Barta and Temple with polynomials for a quadratic-plus-quartic potential in a disc

(a) A particle in the unit disc, with ψ = 0 on the boundary, has H = −∇² + V with V = 4r² − 4r⁴ (ħ²/2m = 1). E₀ is its lowest energy with angular momentum ℓ = 1. Enclose E₀.
(b) As in (a), with V = 4r² − 12r⁴.
(c) As in (a), with V = 4r² − 30r⁴.

Bounds are rounded outwards (lower ones down, upper ones up), the second level without V is rounded down, and energy variances are rounded up. Gaps and percentages come from the rounded numbers as printed.

(a) Writing ψ = re^(iθ)f(r) makes f a radial function in 4 dimensions, with ∇²f = f″ + 3f′/r and weight r³.

If f > 0 inside, Barta's inequality gives E₀ ≥ inf U, where U = Hf/f.

For f = (1 − r²)(1 − r²/2) = 1 − 3r²/2 + r⁴/2, Hf = 12 − 8r² − 10r⁴ + 8r⁶ − 2r⁸, and
  (2 − r²)(U − 12) = 20r² − 12r⁴ + 4r⁶ = 4r²(r² − 3/2)² + 11r² ≥ 0
so E₀ ≥ 12.

For f = (1 − r²)(1 − 7r²/8 + 5r⁴/16) = 1 − 15r²/8 + 19r⁴/16 − 5r⁶/16, Hf = 15 − 49r²/2 + 7r⁴/2 + 49r⁶/4 − 6r⁸ + 5r¹⁰/4, and
  (1 − r)(1 + r)(16 − 14r² + 5r⁴)(U − 149/10) = 8/5 + 55r² − 2271r⁴/10 + 541r⁶/2 − 96r⁸ + 20r¹⁰ = r²(r² − 7/12)²[20(r² − 109/60)² + 5081/45] + (859/135)(r² − 1/2)² + 1/108 + 1387r²/2880 ≥ 0
so E₀ ≥ 149/10 = 14.9.

Without V the second level of this sector is j² > 49, with j the second zero of the Bessel function of order 1. As
  V = 4r² − 4r⁴ = 4r²(1 − r²) ≥ 0
H's second level is E₁ ≥ 49 = ρ. If E₁ ≥ ρ, then (H − E₀)(H − ρ) ≥ 0, so a state of mean energy η < ρ and variance σ² gives Temple's bounds η − σ²/(ρ − η) ≤ E₀ ≤ η.

For f = 1 − 15r²/8 + 9r⁴/8 − r⁶/4, (H − 15)f = 41r²/8 − 131r⁴/8 + 63r⁶/4 − 11r⁸/2 + r¹⁰. Averaging over the normalized measure, ⟨rⁿ⟩ = 4/(n + 4). Then
  ‖f‖² = ⟨1 − 15r²/4 + 369r⁴/64 − 151r⁶/32 + 141r⁸/64 − 9r¹⁰/16 + r¹²/16⟩ = 1 − 5/2 + 369/128 − 151/80 + 47/64 − 9/56 + 1/64 = 379/4480
  (f, (H − 15)f) = ⟨41r²/8 − 1663r⁴/64 + 1671r⁶/32 − 3503r⁸/64 + 265r¹⁰/8 − 12r¹² + 5r¹⁴/2 − r¹⁶/4⟩ = 41/12 − 1663/128 + 1671/80 − 3503/192 + 265/28 − 3 + 5/9 − 1/20 = 1493/40320
  ‖(H − 15)f‖² = ⟨1681r⁴/64 − 5371r⁶/32 + 27493r⁸/64 − 9155r¹⁰/16 + 7015r¹²/16 − 206r¹⁴ + 247r¹⁶/4 − 11r¹⁸ + r²⁰⟩ = 1681/128 − 5371/80 + 27493/192 − 9155/56 + 7015/64 − 412/9 + 247/20 − 2 + 1/6 = 2183/40320
so η = 15 + (1493/40320)/(379/4480) = 52658/3411 and σ² = (2183/40320)/(379/4480) − (1493/3411)² < 0.449. Thus E₀ ≥ 52658/3411 − 0.449/(49 − 52658/3411) > 15.4243.

So 15.4243 ≤ E₀ ≤ 15.4378, a gap of 0.092% of the kinetic energy (14.7). Numerically (uncertified) E₀ ≈ 15.43189. On the same scale the lower bounds 12.0000, 14.9000 and 15.4243 miss it by 23%, 3.6% and 0.052%, and the upper by 0.040%.

(b) For f = (1 − r²)(1 − r²/2) = 1 − 3r²/2 + r⁴/2, Hf = 12 − 8r² − 18r⁴ + 20r⁶ − 6r⁸, and
  (2 − r²)(U − 12) = 20r² − 28r⁴ + 12r⁶ = 12r²(r² − 7/6)² + 11r²/3 ≥ 0
so E₀ ≥ 12.

For f = (1 − r²)(1 − 7r²/10 + r⁴/5) = 1 − 17r²/10 + 9r⁴/10 − r⁶/5, Hf = 68/5 − 88r²/5 − 46r⁴/5 + 24r⁶ − 58r⁸/5 + 12r¹⁰/5, and
  (1 − r)(1 + r)(10 − 7r² + 2r⁴)(U − 68/5) = 276r²/5 − 1072r⁴/5 + 1336r⁶/5 − 116r⁸ + 24r¹⁰ = r²(r² − 1/2)²[24(r² − 23/12)² + 151/12] + (1369/20)r²(r² − 49/74)² ≥ 0
so E₀ ≥ 68/5 = 13.6.

As
  V + 8 = 8 + 4r² − 12r⁴ = (1 − r²)(8 + 12r²) ≥ 0
H's second level is E₁ ≥ 49 − 8 = 41 = ρ.

For f = 1 − 3r²/2 + r⁴/2, (H − 14)f = −2 + 13r² − 25r⁴ + 20r⁶ − 6r⁸. Averaging over the normalized measure, ⟨rⁿ⟩ = 4/(n + 4). Then
  ‖f‖² = ⟨1 − 3r² + 13r⁴/4 − 3r⁶/2 + r⁸/4⟩ = 1 − 2 + 13/8 − 3/5 + 1/12 = 13/120
  (f, (H − 14)f) = ⟨−2 + 16r² − 91r⁴/2 + 64r⁶ − 97r⁸/2 + 19r¹⁰ − 3r¹²⟩ = −2 + 32/3 − 91/4 + 128/5 − 97/6 + 38/7 − 3/4 = 1/35
  ‖(H − 14)f‖² = ⟨4 − 52r² + 269r⁴ − 730r⁶ + 1169r⁸ − 1156r¹⁰ + 700r¹² − 240r¹⁴ + 36r¹⁶⟩ = 4 − 104/3 + 269/2 − 292 + 1169/3 − 2312/7 + 175 − 160/3 + 36/5 = 17/210
so η = 14 + (1/35)/(13/120) = 1298/91 and σ² = (17/210)/(13/120) − (24/91)² = 5612/8281. Thus E₀ ≥ 1298/91 − (5612/8281)/(41 − 1298/91) = 34642/2433 > 14.2383.

So 14.2383 ≤ E₀ ≤ 14.2638, a gap of 0.17% of the kinetic energy (14.7). Numerically (uncertified) E₀ ≈ 14.24386. On the same scale the lower bounds 12.0000, 13.6000 and 14.2383 miss it by 15%, 4.4% and 0.038%, and the upper by 0.14%.

(c) For f = (1 − r²)(1 − r²/4) = 1 − 5r²/4 + r⁴/4, Hf = 10 − 2r² − 35r⁴ + 77r⁶/2 − 15r⁸/2, and
  (2 − r)(1 − r)(1 + r)(2 + r)(U − 10) = 42r² − 150r⁴ + 154r⁶ − 30r⁸ = r²(r² − 2/3)²(50 − 30r²) + 64r²(r² − 35/64)² + 367r²/576 ≥ 0
so E₀ ≥ 10.

As
  V + 26 = 26 + 4r² − 30r⁴ = (1 − r²)(26 + 30r²) ≥ 0
H's second level is E₁ ≥ 49 − 26 = 23 = ρ.

For f = 1 − r² − r⁴/3 + r⁶/3, (H − 11)f = −3 + 23r² − 139r⁴/3 + 25r⁶ + 34r⁸/3 − 10r¹⁰. Averaging over the normalized measure, ⟨rⁿ⟩ = 4/(n + 4). Then
  ‖f‖² = ⟨1 − 2r² + r⁴/3 + 4r⁶/3 − 5r⁸/9 − 2r¹⁰/9 + r¹²/9⟩ = 1 − 4/3 + 1/6 + 8/15 − 5/27 − 4/63 + 1/36 = 551/3780
  (f, (H − 11)f) = ⟨−3 + 26r² − 205r⁴/3 + 188r⁶/3 + 85r⁸/9 − 406r¹⁰/9 + 131r¹²/9 + 64r¹⁴/9 − 10r¹⁶/3⟩ = −3 + 52/3 − 205/6 + 376/15 + 85/27 − 116/9 + 131/36 + 128/81 − 2/3 = 73/1620
  ‖(H − 11)f‖² = ⟨9 − 138r² + 807r⁴ − 6844r⁶/3 + 29059r⁸/9 − 5206r¹⁰/3 − 7967r¹²/9 + 4480r¹⁴/3 − 3344r¹⁶/9 − 680r¹⁸/3 + 100r²⁰⟩ = 9 − 92 + 807/2 − 13688/15 + 29059/27 − 10412/21 − 7967/36 + 8960/27 − 3344/45 − 1360/33 + 50/3 = 1471/13860
so η = 11 + (73/1620)/(551/3780) = 18694/1653 and σ² = (1471/13860)/(551/3780) − (511/1653)² < 0.633. Thus E₀ ≥ 18694/1653 − 0.633/(23 − 18694/1653) > 11.254.

So 11.254 ≤ E₀ ≤ 11.310, a gap of 0.37% of the kinetic energy (15.1). Numerically (uncertified) E₀ ≈ 11.2968. On the same scale the lower bounds 10.000 and 11.254 miss it by 8.6% and 0.28%, and the upper by 0.087%.